Error bounds on the valence s population of Mg in HMgCl

HMgCl is linear, in the order H–Mg–Cl along z. It has Mg–H = 1.68 Å and Mg–Cl = 2.21 Å. Ĥ is the Coulomb Hamiltonian of 10 electrons (20 more are frozen) in 9 orbitals: 7σ² 8σ² 3π⁴ 9σ² of Hartree–Fock (RHF) in cc-pVDZ, and the 4 virtual combinations closest to the ANO-RCC-MB space. Its rounded integrals define a finite-basis problem, not the continuum one. Energies are in mEh, with totals counted from E(RHF) = −659.760 Eh. The Fock levels are 7σ −1032 (89% on Cl), 8σ −481 (83% on Cl), 3π −434 (96% on Cl), 9σ −412 (54% on H), 4π 81 (96% on Mg), 10σ 123 (76% on Mg) and 11σ 417 (64% on Mg). Percentages are uncertified weights of orbitals on atoms and, below, of vectors in excitations i → a of the RHF determinant (only the largest are listed).

ψ is the lowest of 1436 ¹A₁ states (in C₂v), and A is the valence s population of Mg, the number of electrons in that atomic orbital. Operators are projected on these states. Atomic orbitals are the valence ANO-RCC-MB functions, projected on the active orbitals and Löwdin-orthogonalized. Enclose ⟨A⟩ in ψ from the means E, a and standard deviations σ, Δ of Ĥ, A in trial states φ: Ritz vectors in the Hartree–Fock determinant's Krylov spaces. A sharp floor under the second level may be used. Bounds are rounded outwards. Widths are taken from the printed bounds; other table entries, intermediate steps and diagnostics use unrounded values.

As an exception, ratios quoted in the text come from the printed numbers. Bounds on sin θ and the margin after ± are rounded up, and the worst-case cos θ down.

The one-electron matrix of A has the rounded eigenvalues 0 (×8), 1. Filling the unrounded ones from either end with 5 pairs gives A₋ = 0 ≤ A ≤ A₊ = 2. Shell by shell, RHF gives 2×0.0347 (7σ) + 2×0.1200 (8σ) + 2×0.1536 (9σ) ≈ 0.617. The determinant's Δ² = 2×0.317² (9σ → 10σ) + 2×0.280² (8σ → 10σ) + 2×0.151² (7σ → 10σ) + 2×0.0758² (9σ → 11σ) + 2×0.0670² (8σ → 11σ) + … ≈ 0.653², and its σ² = 144² is 23% 9σ² → 11σ², 20% 9σ² → 10σ 11σ and 7.9% 9σ² → 10σ². The second ¹A₁ level (89% 3π → 4π), rounded down, is β = 261. A verified Cholesky factorization of Ĥ − β plus a rank-one term proves that only ψ lies below it (this step needs the whole matrix, and is not timed below).

Write ψ = φ cos θ + χ sin θ, with χ ⊥ φ. Any admixture of levels above β adds to the spread of φ's energy, so (Temple, Eckart) tan θ ≤ σ/(β − E), which for Krylov 2 is 63.89/(261 + 19.4): at worst, sin θ = 0.2222 and cos θ = 0.9750. If B ⪰ 0 has mean b in φ, Cauchy–Schwarz gives ⟨B⟩ ≥ ⟨ψ|B|φ⟩²/b ≥ (b cos θ − Δ sin θ)²/b for a positive bracket (Weinhold). Here a = 0.623 and Δ = 0.6221. For B = A the bracket is 0.623×0.9750 − 0.6221×0.2222 = 0.469, so ⟨A⟩ ≥ 0.469²/0.623 ≈ 0.35. For B = 2 − A the bracket is 1.377×0.9750 − 0.6221×0.2222 = 1.204, so ⟨A⟩ ≤ 2 − 1.204²/1.377 ≈ 0.95. Without Δ, the bound a ± (A₊ − A₋) sin θ = 0.623 ± 0.445 is 1.5 times as wide.

The same steps for each trial state, with the milliseconds taken to find it, give:
φ | dimension | ms | E | σ | a | Δ | sin θ ≤ | lower | upper
RHF | 1 | <0.1 | 0.0 | 144 | 0.617 | 0.653 | 0.484 | 0.08 | 1.43
Krylov 2 | 2 | 5 | −19.4 | 63.9 | 0.623 | 0.622 | 0.223 | 0.35 | 0.95
Krylov 4 | 4 | 8 | −22.2 | 22.4 | 0.638 | 0.615 | 0.0790 | 0.54 | 0.75
Krylov 6 | 6 | 12 | −22.5 | 15.7 | 0.651 | 0.615 | 0.0554 | 0.58 | 0.73
Krylov 8 | 8 | 15 | −22.6 | 9.91 | 0.659 | 0.617 | 0.0350 | 0.615 | 0.704
Krylov 12 | 12 | 25 | −22.6 | 1.84 | 0.664 | 0.619 | 0.00650 | 0.655 | 0.672
Krylov 16 | 16 | 34 | −22.6 | 0.560 | 0.6639 | 0.619 | 0.00198 | 0.6614 | 0.6664
Krylov 24 | 24 | 57 | −22.6 | 0.0256 | 0.66377 | 0.618 | 9.02×10⁻⁵ | 0.66365 | 0.66388

The RHF value, 0.616731, is first excluded by Krylov 12, and Krylov 24 proves that correlation in this space raises ⟨A⟩ by 0.04691 to 0.04715. The width at Krylov 24 is 0.49% of 0.0471, the distance from RHF's 0.6167 to the uncertified true 0.6638.

Diagonalization (uncertified) gives E₀ = −22.64 and ⟨A⟩ = 0.663751, and locates the slack. For some of the trial states, the table compares the bound on sin θ that an exact E₀ would allow with the true value, and then shows what the error χ is made of and how much it changes ⟨A⟩:
φ | E − E₀ | Eckart's √((E − E₀)/(β − E₀)) | true sin θ | χ | cosine of χ and (A − a)φ | linear term, sin 2θ ⟨χ, Aφ⟩ | ⟨A⟩ − a
Krylov 2 | 3.2 | 0.11 | 0.069 | 53% doubles | 0.46 | 0.039 | 0.041
Krylov 4 | 0.49 | 0.042 | 0.034 | 72% singles | 0.61 | 0.025 | 0.026
Krylov 6 | 0.15 | 0.024 | 0.018 | 80% singles | 0.58 | 0.013 | 0.013
Krylov 8 | 0.043 | 0.013 | 0.0083 | 74% singles | 0.48 | 0.0049 | 0.0049
Krylov 12 | 0.0019 | 0.0027 | 0.0019 | 75% singles | 0.020 | 4.7×10⁻⁵ | 4.8×10⁻⁵

At Krylov 4, the bound on sin θ is 2.3 times the truth: it allows for an error only 284 above E₀, while the root-mean-square excitation is 657.

With Krylov 24's sin θ ≤ 9.02×10⁻⁵, other observables are bounded too:
observable | range | RHF | a | Δ | lower | upper
dipole moment μ_z, Σqz over all charges q, about the centre of nuclear charge (in D) | [−27, 84] | −1.8034 | −1.6972 | 5.36 | −1.6982 | −1.6962
valence population of H, the number of electrons in its atomic orbital | [0, 2] | 1.1842 | 1.16080 | 0.606 | 1.16068 | 1.16091

Varying Mg–Cl, with new orbitals, Krylov 24 gives:
Mg–Cl | β − E | σ | sin θ ≤ | range | a | Δ | lower | upper
1.90 Å | 323 | 0.0159 | 4.92×10⁻⁵ | [0, 2] | 0.62790 | 0.614 | 0.62783 | 0.62796
2.21 Å | 284 | 0.0256 | 9.02×10⁻⁵ | [0, 2] | 0.66377 | 0.618 | 0.66365 | 0.66388
2.60 Å | 238 | 0.0551 | 0.000232 | [0, 2] | 0.70630 | 0.622 | 0.70600 | 0.70659
3.00 Å | 187 | 0.136 | 0.000728 | [0, 2] | 0.7443 | 0.624 | 0.7434 | 0.7453
3.50 Å | 130 | 0.661 | 0.00510 | [0, 2] | 0.789 | 0.626 | 0.782 | 0.796

So ⟨A⟩ rises at each step from 1.90 Å to 3.50 Å.